# A lower bound for every wave function made of electron pairs in fixed orbitals: three C–C π bonds and one C–H σ bond of cycloheptatriene

Cycloheptatriene (C₇H₈, SMILES C1=CC=CC=CC1, with its heavy atoms numbered from the left). Bond lengths in Å: C1–C2, C5–C6 1.34; C3–C4 1.35; C6–H13 1.08. We keep 8 electrons in 8 localized RHF/6-31G orbitals, and freeze the other 42. Filled in the mean field: 1 = σ(C6–H13), 2 = π(C5–C6), 3 = π(C3–C4), 4 = π(C1–C2). Empty: 5 = σ*(C6–H13), 6 = π*(C5–C6), 7 = π*(C1–C2), 8 = π*(C3–C4). Only h_pp and the Coulomb and exchange integrals are kept, as no others matter below.

H = Σ h_pq E_pq + ½ Σ (pq|rs) (E_pq E_rs − δ_qr E_ps), where E_pq = a†_p↑ a_q↑ + a†_p↓ a_q↓. It is defined by these rounded integrals, in units of 5 millihartree, with h_pq = h_qp and (pq|rs) = (qp|rs) = (rs|pq). Any others are zero.
h11 = −547, h22 = −470, h33 = −404, h44 = −396, h55 = −366, h66 = −417, h77 = −333, h88 = −341
(11|11) = 138, (11|22) = 72, (11|33) = 32, (11|44) = 34, (11|55) = 129, (11|66) = 79, (11|77) = 35, (11|88) = 32, (22|22) = 87, (22|33) = 46, (22|44) = 39, (22|55) = 72, (22|66) = 90, (22|77) = 39, (22|88) = 47, (33|33) = 85, (33|44) = 46, (33|55) = 33, (33|66) = 46, (33|77) = 46, (33|88) = 88, (44|44) = 87, (44|55) = 34, (44|66) = 39, (44|77) = 90, (44|88) = 47, (55|55) = 131, (55|66) = 79, (55|77) = 35, (55|88) = 33, (66|66) = 97, (66|77) = 40, (66|88) = 48, (77|77) = 97, (77|88) = 48, (88|88) = 96
(12|12) = 4, (15|15) = 32, (16|16) = 5, (23|23) = 2, (24|24) = 1, (25|25) = 2, (26|26) = 26, (27|27) = 1, (28|28) = 3, (34|34) = 2, (36|36) = 3, (37|37) = 3, (38|38) = 25, (46|46) = 1, (47|47) = 26, (48|48) = 3, (56|56) = 4, (67|67) = 1, (68|68) = 2, (78|78) = 2

Proved bounds are rounded outwards, the gaps between them come from the printed numbers, and a number after “at most” is rounded up. Means, estimates and other approximate numbers below are rounded one at a time, so a list of them can miss its exact total in the last digit, and one that shows as zero may just be small.

Let E be the lowest energy of 8 electrons among states in which each of these orbitals is either empty or doubly occupied (seniority zero). They include perfect pairing, the antisymmetrized geminal power and pair coupled cluster in these orbitals, so a lower bound on E limits the expectation value of H in any of those wave functions.

## Pairs as hard-core bosons

Let b_p = a_p↓ a_p↑ and N_p = b_p†b_p, which is 0 or 1. The b of different orbitals commute, and b_p b_p† = 1 − N_p. On these states
H = Σ_p (2 h_pp + (pp|pp)) N_p + Σ_{p<q} (4 (pp|qq) − 2 K_pq) N_p N_q + Σ_{p<q} K_pq (b_p†b_q + b_q†b_p),
with K_pq = (pq|pq). Count departures from the mean-field state Φ by x_i = 1 − N_i for its filled orbitals and x_a = N_a for its empty ones. Then the first two sums are
D = −2179 + 412 x1 + 239 x2 + 235 x3 + 235 x4 + 403 x5 + 209 x6 + 211 x7 + 208 x8 + 280 x1x2 + 128 x1x3 + 136 x1x4 − 452 x1x5 − 306 x1x6 − 140 x1x7 − 128 x1x8 + 180 x2x3 + 154 x2x4 − 284 x2x5 − 308 x2x6 − 154 x2x7 − 182 x2x8 + 180 x3x4 − 132 x3x5 − 178 x3x6 − 178 x3x7 − 302 x3x8 − 136 x4x5 − 154 x4x6 − 308 x4x7 − 182 x4x8 + 308 x5x6 + 140 x5x7 + 132 x5x8 + 158 x6x7 + 188 x6x8 + 188 x7x8

## A trial state

Moving a pair from i to a raises D by some Δ. If that were the only excitation, it would have the amplitude −t, with t = K/(Δ/2 + √(Δ²/4 + K²)), and would lower the energy by K t. These are the main ones. Of the twelve excitations with a nonzero K, we keep only the ten with the largest t.

| i → a | K | Δ | t | K t |
| --- | --- | --- | --- | --- |
| 1 → 5 | 32 | 363 | 0.0875 | 2.80 |
| 1 → 6 | 5 | 315 | 0.016 | 0.08 |
| 2 → 5 | 2 | 358 | 0.006 | 0.01 |
| 2 → 6 | 26 | 140 | 0.1797 | 4.67 |
| 2 → 8 | 3 | 265 | 0.011 | 0.03 |
| 3 → 6 | 3 | 266 | 0.011 | 0.03 |
| 3 → 7 | 3 | 268 | 0.011 | 0.03 |
| 3 → 8 | 25 | 141 | 0.172 | 4.30 |
| 4 → 7 | 26 | 138 | 0.1822 | 4.74 |
| 4 → 8 | 3 | 261 | 0.011 | 0.03 |

Tuning the amplitudes numerically for the lowest energy gives
ψ = exp(−0.09 b5†b1 − 0.01 b6†b1 − 0.18 b6†b2 − 0.01 b8†b2 − 0.01 b6†b3 − 0.01 b7†b3 − 0.17 b8†b3 − 0.18 b7†b4 − 0.01 b8†b4) Φ.
Summing exactly over its 45 configurations gives ⟨x⟩ ≈ (0.008, 0.031, 0.028, 0.031, 0.008, 0.032, 0.031, 0.028). D has the mean −2163.25 and the hops −32.35, both rounded up, so E ≤ −2195.60.

## A nearly linear bound on D

The squares will need a positive multiple of each x, so first get rid of most of D's products. They are large, but they are nearly those of the square of the total charge. With y_i = −x_i and y_a = x_a, the sum Σ y is zero, so we may subtract (Σ λ_p y_p)(Σ y). That takes λ_p + λ_q from the coefficient of each y_p y_q, and λ_p from that of x_p, as x² = x. If every y_p y_q had the same coefficient, taking each λ to be half of it would remove them all. In general we tune the λ numerically for the best final bound, together with the bounds on the products that remain. That tuning allows the square of any combination of the b, or of the b†, and not only the simpler squares in the next section. Tuning the λ, with general squares and nothing rounded, reaches a lower bound of about −2206.81 (computed, not proved). With
λ = (61, 109, 71, 75, 61, 110, 79, 78),
D = −2179 + 351 x1 + 130 x2 + 164 x3 + 160 x4 + 342 x5 + 99 x6 + 132 x7 + 130 x8 + 110 x1x2 − 4 x1x3 − 330 x1x5 − 135 x1x6 + 11 x1x8 − 30 x2x4 − 114 x2x5 − 89 x2x6 + 34 x2x7 + 5 x2x8 + 34 x3x4 + 3 x3x6 − 28 x3x7 − 153 x3x8 + 31 x4x6 − 154 x4x7 − 29 x4x8 + 137 x5x6 − 7 x5x8 − 31 x6x7 + 31 x7x8
Keep each positive product k_ia x_i x_a whose filled and empty orbitals are joined by a hop, and drop the other positive products. Bound each negative one by its own x, using x_p (1 − x_q) ≥ 0:
−4 x1x3 ≥ −4 x1, −330 x1x5 ≥ −119 x1 − 211 x5, −135 x1x6 ≥ −135 x1, −30 x2x4 ≥ −16 x2 − 14 x4, −114 x2x5 ≥ −114 x5, −89 x2x6 ≥ −48 x2 − 41 x6, −28 x3x7 ≥ −22 x3 − 6 x7, −153 x3x8 ≥ −80 x3 − 73 x8, −154 x4x7 ≥ −77 x4 − 77 x7, −29 x4x8 ≥ −6 x4 − 23 x8, −7 x5x8 ≥ −4 x5 − 3 x8, −31 x6x7 ≥ −16 x6 − 15 x7
That leaves
D ≥ −2179 + 93 x1 + 66 x2 + 62 x3 + 63 x4 + 13 x5 + 42 x6 + 34 x7 + 31 x8 + 34 x2x7 + 5 x2x8 + 3 x3x6 + 31 x4x6

## Squares that vanish to first order

To first order in its amplitudes, a state like ψ is annihilated by B_i = b_i† + Σ_a t_ia b_a† and by B_a = b_a + Σ_i t_ia b_i. Subtract Σ z_p B_p†B_p from H. Subtract the square of b_i†b_a + t_ia too, with the weight k_ia, which uses up a kept product and costs k_ia t_ia². That removes the hop between i and a exactly if t_ia = K_ia/(z_i + z_a + k_ia). The squares of the B also contain z_p x_p + r_p (1 − x_p), where r_p = Σ_q z_q t_pq², which we round up, and the r are what lowers the bound. A hop c between two filled or two empty orbitals becomes a square when |c| (x_p + x_q) is added, so that is taken from the x too. The z should be as large as all this allows. Subtracting μ Σ y trades the filled orbitals' coefficients against the empty ones'. The numerically tuned value μ = −24 leaves room for
z = (69.2, 41, 39.6, 41.1, 39.9, 63.4, 58.6, 55)
B1 = b1† + (32/109.1) b5† + (5/132.6) b6†
B2 = b2† + (2/80.9) b5† + (26/104.4) b6† + (1/133.6) b7† + (3/101) b8†
B3 = b3† + (3/106) b6† + (3/98.2) b7† + (25/94.6) b8†
B4 = b4† + (1/135.5) b6† + (26/99.7) b7† + (3/96.1) b8†
B5 = b5 + (32/109.1) b1 + (2/80.9) b2
B6 = b6 + (5/132.6) b1 + (26/104.4) b2 + (3/106) b3 + (1/135.5) b4
B7 = b7 + (1/133.6) b2 + (3/98.2) b3 + (26/99.7) b4
B8 = b8 + (3/101) b2 + (25/94.6) b3 + (3/96.1) b4

The squares' cross terms also change the hops between two filled or two empty orbitals, to c = K_pq − Σ_s z_s t_ps t_qs. The table below adds up their unrounded sizes for each orbital, and rounds up. The c are about
3.12 for 1–2, −0.07 for 1–3, −0.02 for 1–4, 1.11 for 2–3, 0.72 for 2–4, 1.07 for 3–4, 2.98 for 5–6, −0.01 for 5–7, −0.03 for 5–8, 0.81 for 6–7, 1.39 for 6–8, 1.34 for 7–8

| orbital | coefficient of x, with μ | z | r | sizes of its leftover hops | what is left |
| --- | --- | --- | --- | --- | --- |
| 1 | 69 | 69.2 | 3.523 | 3.21 | 0.113 |
| 2 | 42 | 41 | 4.009 | 4.95 | 0.059 |
| 3 | 38 | 39.6 | 3.947 | 2.25 | 0.097 |
| 4 | 39 | 41.1 | 4.043 | 1.81 | 0.133 |
| 5 | 37 | 39.9 | 5.979 | 3.02 | 0.059 |
| 6 | 66 | 63.4 | 2.676 | 5.19 | 0.086 |
| 7 | 58 | 58.6 | 2.835 | 2.16 | 0.075 |
| 8 | 55 | 55 | 2.842 | 2.76 | 0.082 |

No leftover is negative. The terms k t² add up to at most 0.011. Hence E ≥ −2179 − 3.523 − 4.009 − 3.947 − 4.043 − 5.979 − 2.676 − 2.835 − 2.842 − 0.011 = −2208.865.

The lower bound is at most 13.27 below the upper bound. Evaluating each nonnegative part in ψ shows where that slack lies.

| part | slack |
| --- | --- |
| the squares for the filled orbitals | 3.78 |
| the squares for the empty orbitals | 2.96 |
| the squares for the leftover hops | 0.68 |
| the squares of the b_i†b_a + t | 0.08 |
| the products that were dropped or bounded | 5.73 |
| the leftover terms in x, and rounding | 0.02 |
| rounding of the total and of the rows above | 0.02 |

We also tried paying for the hops 1–2, 2–3, 2–4, 3–4, 5–6, 6–7, 6–8 and 7–8 with squares of B_p + B_q, for an estimated gain of up to 3.1. But the bound rose by only about 1.4, so we stay with the simpler proof.

## Testing a natural-orbital functional

Piris's functional PNOF7 prescribes the means of x_p x_q and b_p†b_q directly, without a wave function. Pair the orbitals as 1–5, 2–6, 3–8 and 4–7, and let φ_p = √(⟨x_p⟩(1 − ⟨x_p⟩)). The two orbitals of a pair are excited together, with ⟨b_i†b_a⟩ = −φ_i. Orbitals of different pairs are excited independently, and yet have ⟨b_p†b_q⟩ = −φ_p φ_q. With ⟨x⟩ = 0.009, 0.04, 0.037 and 0.038 for the pairs, which is near its minimum, and 0 for any other orbital, its energy is about −2197.57. That is above the proved bound, so this test doesn't rule these means out.

## Result

So, rounding outwards, −2208.87 ≤ E ≤ −2195.60 is proved for this Hamiltonian. The window is 13.27 wide (about 66 millihartree), against the 16.6 by which the upper bound lies below the mean-field determinant. Diagonalizing in floating point gives E ≈ −2195.62, which isn't part of the proof.

# The same method for three C–C π bonds and one C–H σ bond of cycloheptatriene with its C6–H13 bond stretched to 1.40 Å

Cycloheptatriene (C₇H₈, SMILES C1=CC=CC=CC1, with its heavy atoms numbered from the left), with its C6–H13 bond stretched from 1.08 to 1.40 Å. Bond lengths in Å: C1–C2, C5–C6 1.34; C3–C4 1.35. We keep 8 electrons in 8 localized RHF/6-31G orbitals, and freeze the other 42. Filled in the mean field: 1 = σ(C6–H13), 2 = π(C5–C6), 3 = π(C3–C4), 4 = π(C1–C2). Empty: 5 = σ*(C6–H13), 6 = π*(C5–C6), 7 = π*(C1–C2), 8 = π*(C3–C4). Only h_pp and the Coulomb and exchange integrals are kept, as no others matter below.

H = Σ h_pq E_pq + ½ Σ (pq|rs) (E_pq E_rs − δ_qr E_ps), where E_pq = a†_p↑ a_q↑ + a†_p↓ a_q↓. It is defined by these rounded integrals, in units of 5 millihartree, with h_pq = h_qp and (pq|rs) = (qp|rs) = (rs|pq). Any others are zero.
h11 = −485, h22 = −460, h33 = −402, h44 = −394, h55 = −382, h66 = −405, h77 = −330, h88 = −339
(11|11) = 118, (11|22) = 67, (11|33) = 31, (11|44) = 32, (11|55) = 115, (11|66) = 72, (11|77) = 33, (11|88) = 31, (22|22) = 87, (22|33) = 46, (22|44) = 39, (22|55) = 69, (22|66) = 90, (22|77) = 39, (22|88) = 47, (33|33) = 85, (33|44) = 46, (33|55) = 32, (33|66) = 46, (33|77) = 47, (33|88) = 88, (44|44) = 87, (44|55) = 33, (44|66) = 39, (44|77) = 90, (44|88) = 47, (55|55) = 120, (55|66) = 75, (55|77) = 34, (55|88) = 32, (66|66) = 97, (66|77) = 40, (66|88) = 48, (77|77) = 97, (77|88) = 48, (88|88) = 96
(12|12) = 3, (15|15) = 32, (16|16) = 4, (23|23) = 2, (24|24) = 1, (25|25) = 2, (26|26) = 26, (27|27) = 1, (28|28) = 3, (34|34) = 2, (36|36) = 3, (37|37) = 3, (38|38) = 25, (46|46) = 1, (47|47) = 26, (48|48) = 3, (56|56) = 4, (67|67) = 1, (68|68) = 2, (78|78) = 2

Let E be the lowest energy of 8 electrons among states in which each of these orbitals is either empty or doubly occupied (seniority zero).

## Pairs as hard-core bosons

On these states
H = Σ_p (2 h_pp + (pp|pp)) N_p + Σ_{p<q} (4 (pp|qq) − 2 K_pq) N_p N_q + Σ_{p<q} K_pq (b_p†b_q + b_q†b_p),
with K_pq = (pq|pq). Count departures from the mean-field state Φ by x_i = 1 − N_i for its filled orbitals and x_a = N_a for its empty ones. Then the first two sums are
D = −2077 + 338 x1 + 237 x2 + 235 x3 + 239 x4 + 284 x5 + 207 x6 + 213 x7 + 208 x8 + 262 x1x2 + 124 x1x3 + 128 x1x4 − 396 x1x5 − 280 x1x6 − 132 x1x7 − 124 x1x8 + 180 x2x3 + 154 x2x4 − 272 x2x5 − 308 x2x6 − 154 x2x7 − 182 x2x8 + 180 x3x4 − 128 x3x5 − 178 x3x6 − 182 x3x7 − 302 x3x8 − 132 x4x5 − 154 x4x6 − 308 x4x7 − 182 x4x8 + 292 x5x6 + 136 x5x7 + 128 x5x8 + 158 x6x7 + 188 x6x8 + 188 x7x8

## A trial state

Of the twelve excitations with a nonzero K, we keep only the ten with the largest t.

| i → a | K | Δ | t | K t |
| --- | --- | --- | --- | --- |
| 1 → 5 | 32 | 226 | 0.1389 | 4.44 |
| 1 → 6 | 4 | 265 | 0.015 | 0.06 |
| 2 → 5 | 2 | 249 | 0.008 | 0.02 |
| 2 → 6 | 26 | 136 | 0.1847 | 4.80 |
| 2 → 8 | 3 | 263 | 0.011 | 0.03 |
| 3 → 6 | 3 | 264 | 0.011 | 0.03 |
| 3 → 7 | 3 | 266 | 0.011 | 0.03 |
| 3 → 8 | 25 | 141 | 0.172 | 4.30 |
| 4 → 7 | 26 | 144 | 0.175 | 4.55 |
| 4 → 8 | 3 | 265 | 0.011 | 0.03 |

Tuning the amplitudes numerically for the lowest energy gives
ψ = exp(−0.14 b5†b1 − 0.01 b6†b1 − 0.18 b6†b2 − 0.01 b8†b2 − 0.01 b6†b3 − 0.01 b7†b3 − 0.17 b8†b3 − 0.17 b7†b4 − 0.01 b8†b4) Φ.
Summing exactly over its 45 configurations gives ⟨x⟩ ≈ (0.019, 0.031, 0.028, 0.028, 0.019, 0.032, 0.028, 0.028). D has the mean −2060.243 and the hops −34.938, both rounded up, so E ≤ −2095.18.

## A nearly linear bound on D

With y_i = −x_i and y_a = x_a, the sum Σ y is zero, so we may subtract (Σ λ_p y_p)(Σ y). Tuning the λ, with general squares and nothing rounded, reaches a lower bound of about −2113.18 (computed, not proved). With
λ = (65, 121, 59, 63, 69, 123, 67, 65),
D = −2077 + 273 x1 + 116 x2 + 176 x3 + 176 x4 + 215 x5 + 84 x6 + 146 x7 + 143 x8 + 76 x1x2 − 262 x1x5 − 92 x1x6 + 6 x1x8 − 30 x2x4 − 82 x2x5 − 64 x2x6 + 34 x2x7 + 4 x2x8 + 58 x3x4 + 4 x3x6 − 56 x3x7 − 178 x3x8 + 32 x4x6 − 178 x4x7 − 54 x4x8 + 100 x5x6 − 6 x5x8 − 32 x6x7 + 56 x7x8
Keep each positive product k_ia x_i x_a whose filled and empty orbitals are joined by a hop, and drop the other positive products. Bound each negative one by its own x, using x_p (1 − x_q) ≥ 0:
−262 x1x5 ≥ −128 x1 − 134 x5, −92 x1x6 ≥ −73 x1 − 19 x6, −30 x2x4 ≥ −14 x2 − 16 x4, −82 x2x5 ≥ −18 x2 − 64 x5, −64 x2x6 ≥ −32 x2 − 32 x6, −56 x3x7 ≥ −35 x3 − 21 x7, −178 x3x8 ≥ −89 x3 − 89 x8, −178 x4x7 ≥ −87 x4 − 91 x7, −54 x4x8 ≥ −20 x4 − 34 x8, −6 x5x8 ≥ −3 x5 − 3 x8, −32 x6x7 ≥ −15 x6 − 17 x7
That leaves
D ≥ −2077 + 72 x1 + 52 x2 + 52 x3 + 53 x4 + 14 x5 + 18 x6 + 17 x7 + 17 x8 + 34 x2x7 + 4 x2x8 + 4 x3x6 + 32 x4x6

## Squares that vanish to first order

Subtract Σ z_p B_p†B_p from H. Subtract the square of b_i†b_a + t_ia too, with the weight k_ia, which uses up a kept product and costs k_ia t_ia². That removes the hop between i and a exactly if t_ia = K_ia/(z_i + z_a + k_ia). The numerically tuned value μ = −18 leaves room for
z = (56.2, 35.1, 36.3, 37.8, 35.9, 36.2, 37.8, 37.2)
B1 = b1† + (32/92.1) b5† + (4/92.4) b6†
B2 = b2† + (2/71) b5† + (26/71.3) b6† + (1/106.9) b7† + (3/76.3) b8†
B3 = b3† + (3/76.5) b6† + (3/74.1) b7† + (25/73.5) b8†
B4 = b4† + (1/106) b6† + (26/75.6) b7† + (3/75) b8†
B5 = b5 + (32/92.1) b1 + (2/71) b2
B6 = b6 + (4/92.4) b1 + (26/71.3) b2 + (3/76.5) b3 + (1/106) b4
B7 = b7 + (1/106.9) b2 + (3/74.1) b3 + (26/75.6) b4
B8 = b8 + (3/76.3) b2 + (25/73.5) b3 + (3/75) b4

The squares' cross terms also change the hops between two filled or two empty orbitals, to c = K_pq − Σ_s z_s t_ps t_qs. The table below adds up their unrounded sizes for each orbital, and rounds up. The c are about
2.08 for 1–2, −0.06 for 1–3, −0.01 for 1–4, 0.97 for 2–3, 0.70 for 2–4, 0.95 for 3–4, 2.79 for 5–6, −0.01 for 5–7, −0.04 for 5–8, 0.70 for 6–7, 1.00 for 6–8, 0.97 for 7–8

| orbital | coefficient of x, with μ | z | r | sizes of its leftover hops | what is left |
| --- | --- | --- | --- | --- | --- |
| 1 | 54 | 56.2 | 4.402 | 2.16 | 0.042 |
| 2 | 34 | 35.1 | 4.903 | 3.75 | 0.053 |
| 3 | 34 | 36.3 | 4.422 | 1.99 | 0.132 |
| 4 | 35 | 37.8 | 4.534 | 1.67 | 0.064 |
| 5 | 32 | 35.9 | 6.813 | 2.85 | 0.063 |
| 6 | 36 | 36.2 | 4.832 | 4.5 | 0.132 |
| 7 | 35 | 37.8 | 4.534 | 1.68 | 0.054 |
| 8 | 35 | 37.2 | 4.315 | 2.01 | 0.105 |

No leftover is negative. The terms k t² add up to at most 0.019. Hence E ≥ −2077 − 4.402 − 4.903 − 4.422 − 4.534 − 6.813 − 4.832 − 4.534 − 4.315 − 0.019 = −2115.774.

The lower bound is at most 20.60 below the upper bound.

| part | slack |
| --- | --- |
| the squares for the filled orbitals | 5.90 |
| the squares for the empty orbitals | 5.09 |
| the squares for the leftover hops | 0.60 |
| the squares of the b_i†b_a + t | 0.08 |
| the products that were dropped or bounded | 8.90 |
| the leftover terms in x, and rounding | 0.02 |
| rounding of the total and of the rows above | 0.01 |

We also tried paying for the hops 1–2, 2–3, 2–4, 3–4, 5–6, 6–7, 6–8 and 7–8 with squares of B_p + B_q, for an estimated gain of up to 5.1. But the bound rose by only about 1.6, so we stay with the simpler proof.

## Testing a natural-orbital functional

Piris's functional PNOF7 prescribes the means of x_p x_q and b_p†b_q directly, without a wave function. Pair the orbitals as 1–5, 2–6, 3–8 and 4–7, and let φ_p = √(⟨x_p⟩(1 − ⟨x_p⟩)). With ⟨x⟩ = 0.022, 0.044, 0.037 and 0.035 for the pairs, which is near its minimum, and 0 for any other orbital, its energy is about −2097.36. That is above the proved bound, so this test doesn't rule these means out.

## Result

So, rounding outwards, −2115.78 ≤ E ≤ −2095.18 is proved for this Hamiltonian. The window is 20.60 wide (about 103 millihartree), against the 18.18 by which the upper bound lies below the mean-field determinant. Diagonalizing in floating point gives E ≈ −2095.20, which isn't part of the proof.

# The same method for three C–C π bonds and one C–H σ bond of cycloheptatriene with its C6–H13 bond stretched to 2.30 Å

Cycloheptatriene (C₇H₈, SMILES C1=CC=CC=CC1, with its heavy atoms numbered from the left), with its C6–H13 bond stretched from 1.08 to 2.30 Å. Bond lengths in Å: C1–C2, C5–C6 1.34; C3–C4 1.35. We keep 8 electrons in 8 localized RHF/6-31G orbitals, and freeze the other 42. Filled in the mean field: 1 = σ(C6–H13), 2 = π(C5–C6), 3 = π(C3–C4), 4 = π(C1–C2). Empty: 5 = σ*(C6–H13), 6 = π*(C5–C6), 7 = π*(C1–C2), 8 = π*(C3–C4). Only h_pp and the Coulomb and exchange integrals are kept, as no others matter below.

H = Σ h_pq E_pq + ½ Σ (pq|rs) (E_pq E_rs − δ_qr E_ps), where E_pq = a†_p↑ a_q↑ + a†_p↓ a_q↓. It is defined by these rounded integrals, in units of 5 millihartree, with h_pq = h_qp and (pq|rs) = (qp|rs) = (rs|pq). Any others are zero.
h11 = −378, h22 = −442, h33 = −399, h44 = −390, h55 = −370, h66 = −382, h77 = −326, h88 = −336
(11|11) = 87, (11|22) = 54, (11|33) = 28, (11|44) = 29, (11|55) = 88, (11|66) = 57, (11|77) = 30, (11|88) = 28, (22|22) = 88, (22|33) = 46, (22|44) = 39, (22|55) = 65, (22|66) = 91, (22|77) = 39, (22|88) = 47, (33|33) = 85, (33|44) = 46, (33|55) = 31, (33|66) = 47, (33|77) = 46, (33|88) = 88, (44|44) = 87, (44|55) = 32, (44|66) = 39, (44|77) = 90, (44|88) = 47, (55|55) = 98, (55|66) = 70, (55|77) = 33, (55|88) = 32, (66|66) = 97, (66|77) = 40, (66|88) = 48, (77|77) = 98, (77|88) = 48, (88|88) = 96
(12|12) = 2, (15|15) = 33, (16|16) = 2, (23|23) = 2, (24|24) = 1, (25|25) = 2, (26|26) = 27, (27|27) = 1, (28|28) = 3, (34|34) = 2, (36|36) = 3, (37|37) = 3, (38|38) = 25, (46|46) = 1, (47|47) = 26, (48|48) = 3, (56|56) = 3, (67|67) = 1, (68|68) = 2, (78|78) = 2

Let E be the lowest energy of 8 electrons among states in which each of these orbitals is either empty or doubly occupied (seniority zero).

## Pairs as hard-core bosons

On these states
H = Σ_p (2 h_pp + (pp|pp)) N_p + Σ_{p<q} (4 (pp|qq) − 2 K_pq) N_p N_q + Σ_{p<q} K_pq (b_p†b_q + b_q†b_p),
with K_pq = (pq|pq). Count departures from the mean-field state Φ by x_i = 1 − N_i for its filled orbitals and x_a = N_a for its empty ones. Then the first two sums are
D = −1917 + 229 x1 + 250 x2 + 241 x3 + 243 x4 + 152 x5 + 203 x6 + 206 x7 + 202 x8 + 212 x1x2 + 112 x1x3 + 116 x1x4 − 286 x1x5 − 224 x1x6 − 120 x1x7 − 112 x1x8 + 180 x2x3 + 154 x2x4 − 256 x2x5 − 310 x2x6 − 154 x2x7 − 182 x2x8 + 180 x3x4 − 124 x3x5 − 182 x3x6 − 178 x3x7 − 302 x3x8 − 128 x4x5 − 154 x4x6 − 308 x4x7 − 182 x4x8 + 274 x5x6 + 132 x5x7 + 128 x5x8 + 158 x6x7 + 188 x6x8 + 188 x7x8

## A trial state

Of the twelve excitations with a nonzero K, we keep only the ten with the largest t.

| i → a | K | Δ | t | K t |
| --- | --- | --- | --- | --- |
| 1 → 5 | 33 | 95 | 0.3133 | 10.34 |
| 1 → 6 | 2 | 208 | 0.010 | 0.02 |
| 2 → 5 | 2 | 146 | 0.014 | 0.03 |
| 2 → 6 | 27 | 143 | 0.1825 | 4.93 |
| 2 → 8 | 3 | 270 | 0.011 | 0.03 |
| 3 → 6 | 3 | 262 | 0.011 | 0.03 |
| 3 → 7 | 3 | 269 | 0.011 | 0.03 |
| 3 → 8 | 25 | 141 | 0.172 | 4.30 |
| 4 → 7 | 26 | 141 | 0.1785 | 4.64 |
| 4 → 8 | 3 | 263 | 0.011 | 0.03 |

Tuning the amplitudes numerically for the lowest energy gives
ψ = exp(−0.31 b5†b1 − 0.01 b5†b2 − 0.18 b6†b2 − 0.01 b8†b2 − 0.01 b6†b3 − 0.01 b7†b3 − 0.17 b8†b3 − 0.18 b7†b4 − 0.01 b8†b4) Φ.
Summing exactly over its 45 configurations gives ⟨x⟩ ≈ (0.088, 0.032, 0.028, 0.031, 0.088, 0.031, 0.031, 0.028). D has the mean −1895.644 and the hops −45.599, both rounded up, so E ≤ −1941.24.

## A nearly linear bound on D

With y_i = −x_i and y_a = x_a, the sum Σ y is zero, so we may subtract (Σ λ_p y_p)(Σ y). Tuning the λ, with general squares and nothing rounded, reaches a lower bound of about −1961.82 (computed, not proved). With
λ = (60, 128, 52, 56, 72, 132, 60, 56),
D = −1917 + 169 x1 + 122 x2 + 189 x3 + 187 x4 + 80 x5 + 71 x6 + 146 x7 + 146 x8 + 24 x1x2 − 154 x1x5 − 32 x1x6 + 4 x1x8 − 30 x2x4 − 56 x2x5 − 50 x2x6 + 34 x2x7 + 2 x2x8 + 72 x3x4 + 2 x3x6 − 66 x3x7 − 194 x3x8 + 34 x4x6 − 192 x4x7 − 70 x4x8 + 70 x5x6 − 34 x6x7 + 72 x7x8
Keep each positive product k_ia x_i x_a whose filled and empty orbitals are joined by a hop, and drop the other positive products. Bound each negative one by its own x, using x_p (1 − x_q) ≥ 0:
−154 x1x5 ≥ −104 x1 − 50 x5, −32 x1x6 ≥ −11 x1 − 21 x6, −30 x2x4 ≥ −11 x2 − 19 x4, −56 x2x5 ≥ −40 x2 − 16 x5, −50 x2x6 ≥ −22 x2 − 28 x6, −66 x3x7 ≥ −42 x3 − 24 x7, −194 x3x8 ≥ −100 x3 − 94 x8, −192 x4x7 ≥ −96 x4 − 96 x7, −70 x4x8 ≥ −24 x4 − 46 x8, −34 x6x7 ≥ −14 x6 − 20 x7
That leaves
D ≥ −1917 + 54 x1 + 49 x2 + 47 x3 + 48 x4 + 14 x5 + 8 x6 + 6 x7 + 6 x8 + 34 x2x7 + 2 x2x8 + 2 x3x6 + 34 x4x6

## Squares that vanish to first order

Subtract Σ z_p B_p†B_p from H. Subtract the square of b_i†b_a + t_ia too, with the weight k_ia, which uses up a kept product and costs k_ia t_ia². That removes the hop between i and a exactly if t_ia = K_ia/(z_i + z_a + k_ia). The numerically tuned value μ = −20 leaves room for
z = (39.6, 32.1, 30.6, 31.8, 38.8, 30.5, 30.2, 29.8)
B1 = b1† + (33/78.4) b5† + (2/70.1) b6†
B2 = b2† + (2/70.9) b5† + (27/62.6) b6† + (1/96.3) b7† + (3/63.9) b8†
B3 = b3† + (3/63.1) b6† + (3/60.8) b7† + (25/60.4) b8†
B4 = b4† + (1/96.3) b6† + (26/62) b7† + (3/61.6) b8†
B5 = b5 + (33/78.4) b1 + (2/70.9) b2
B6 = b6 + (2/70.1) b1 + (27/62.6) b2 + (3/63.1) b3 + (1/96.3) b4
B7 = b7 + (1/96.3) b2 + (3/60.8) b3 + (26/62) b4
B8 = b8 + (3/63.9) b2 + (25/60.4) b3 + (3/61.6) b4

The squares' cross terms also change the hops between two filled or two empty orbitals, to c = K_pq − Σ_s z_s t_ps t_qs. The table below adds up their unrounded sizes for each orbital, and rounds up. The c are about
1.16 for 1–2, −0.04 for 1–3, −0.01 for 1–4, 0.78 for 2–3, 0.66 for 2–4, 0.76 for 3–4, 2.13 for 5–6, −0.01 for 5–7, −0.04 for 5–8, 0.65 for 6–7, 0.73 for 6–8, 0.71 for 7–8

| orbital | coefficient of x, with μ | z | r | sizes of its leftover hops | what is left |
| --- | --- | --- | --- | --- | --- |
| 1 | 34 | 39.6 | 6.9 | 1.22 | 0.08 |
| 2 | 29 | 32.1 | 5.774 | 2.61 | 0.064 |
| 3 | 27 | 30.6 | 5.248 | 1.59 | 0.058 |
| 4 | 28 | 31.8 | 5.385 | 1.44 | 0.145 |
| 5 | 34 | 38.8 | 7.042 | 2.19 | 0.052 |
| 6 | 28 | 30.5 | 6.077 | 3.52 | 0.057 |
| 7 | 26 | 30.2 | 5.671 | 1.37 | 0.101 |
| 8 | 26 | 29.8 | 5.389 | 1.49 | 0.099 |

No leftover is negative. The terms k t² add up to at most 0.017. Hence E ≥ −1917 − 6.9 − 5.774 − 5.248 − 5.385 − 7.042 − 6.077 − 5.671 − 5.389 − 0.017 = −1964.503.

The lower bound is at most 23.27 below the upper bound.

| part | slack |
| --- | --- |
| the squares for the filled orbitals | 6.18 |
| the squares for the empty orbitals | 5.93 |
| the squares for the leftover hops | 0.70 |
| the squares of the b_i†b_a + t | 0.08 |
| the products that were dropped or bounded | 10.32 |
| the leftover terms in x, and rounding | 0.03 |
| rounding of the total and of the rows above | 0.03 |

We also tried paying for the hops 1–2, 2–3, 2–4, 3–4, 5–6, 6–7, 6–8 and 7–8 with squares of B_p + B_q, for an estimated gain of up to 6.4. But the bound rose by only about 1.3, so we stay with the simpler proof.

## Testing a natural-orbital functional

Piris's functional PNOF7 prescribes the means of x_p x_q and b_p†b_q directly, without a wave function. Pair the orbitals as 1–5, 2–6, 3–8 and 4–7, and let φ_p = √(⟨x_p⟩(1 − ⟨x_p⟩)). With ⟨x⟩ = 0.096, 0.044, 0.037 and 0.037 for the pairs, which is near its minimum, and 0 for any other orbital, its energy is about −1943.75. That is above the proved bound, so this test doesn't rule these means out.

## Result

So, rounding outwards, −1964.51 ≤ E ≤ −1941.24 is proved for this Hamiltonian. The window is 23.27 wide (about 116 millihartree), against the 24.24 by which the upper bound lies below the mean-field determinant. Diagonalizing in floating point gives E ≈ −1941.26, which isn't part of the proof.